Shifting the density of three strictly correlated atoms on 5 sites of a square lattice

A finite lattice model has three atoms, at most one per site. The sites are A (0,0), B (1,0), C (0,1), D (1,1), E (0,2):

  A B
  C D
  E

The soft-core pair energy 200/(1 + r⁶/64) is rounded to w = 197, 178, 100, 68 at squared distances r² = 1, 2, 4, 5. For 0 ≤ x ≤ 0.55 the mean occupations are ρ = A 1 − x, B 0.85 − x, C 0.45 + x, D 0.45, E 0.25 + x. A plan is a mixture of configurations (lists of occupied sites) with these means, and V(x) is the least mean repulsion of any plan.

The pair energies are
    B   C   D   E
A 197 197 178 100
B     178 197  68
C         197 197
D             178

Lower bounds. For a potential u on the sites, let c be the least of repulsion minus summed u over the 10 configurations. Averaging over a plan gives V(x) ≥ c + Σ u_i ρ_i(x), a line of slope u_C + u_E − u_A − u_B. Each u below is optimal at the stated x, and a configuration that attains c is in brackets.
1. At x = 0, u = (207, 207, 207, 207, 0) has c = 572 − 621 = −49 (ABC) and Σuρ = 569.25 − 207x, so V ≥ 520.25 − 207x.
2. At x = 0.55, u = (51, 0, 167, 129, 51) has c = 572 − 347 = 225 (ACD) and Σuρ = 196.95 + 167x, so V ≥ 421.95 + 167x.
3. Lines 1 and 2 cross at x ≈ 0.26, where u = (129, 129, 207, 129, 0) has c = 572 − 465 = 107 (ABC) and Σuρ = 389.85 − 51x, so V ≥ 496.85 − 51x.
4. Lines 2 and 3 cross at x ≈ 0.34, where u = (51, 0, 129, 91, 13) has c = 365 − 64 = 301 (ABE) and Σuρ = 153.25 + 91x, so V ≥ 454.25 + 91x.

Upper bounds. At both ends, and wherever the highest line changes, a plan attains it:
x = 0: 0.3 ABC + 0.3 ABD + 0.25 ABE + 0.15 ACD costs 0.3·572 + 0.3·572 + 0.25·365 + 0.15·572 = 520.25.
Lines 1 and 3, x = 23.4/156 = 0.15: 0.4 ABE + 0.3 ACD + 0.15 ABC + 0.15 BCD costs 0.4·365 + 0.3·572 + 0.15·572 + 0.15·572 = 489.2.
Lines 3 and 4, x = 42.6/142 = 0.3: 0.45 ACD + 0.3 BCE + 0.25 ABE costs 0.45·572 + 0.3·443 + 0.25·365 = 481.55.
Lines 4 and 2, x = 32.3/76 = 0.425: 0.425 BCE + 0.325 ACD + 0.125 ACE + 0.125 ADE costs 0.425·443 + 0.325·572 + 0.125·494 + 0.125·456 = 492.925.
x = 0.55: 0.3 BCE + 0.25 ACE + 0.25 CDE + 0.2 ACD costs 0.3·443 + 0.25·494 + 0.25·572 + 0.2·572 = 513.8.
Mixing neighbouring plans attains it in between, so V is exact throughout. Its greatest sag below its end-to-end chord is 35.18, and relative to that the largest gap was 50% with 2 lines and 18% with 3.

At a kink two potentials are optimal, so their difference stops a combination of counts n from fluctuating:
x | slope | in every optimal plan
0.15 | −207 → −51 | n(CE) = 1
0.3 | −51 → 91 | 91n(E) + 40n(D) − 51n(B) = 40, and also n(BD) = 1
0.425 | 91 → 167 | n(AB) = 1
For any bias b between −207 and −51, V(x) − bx is least at x = 0.15.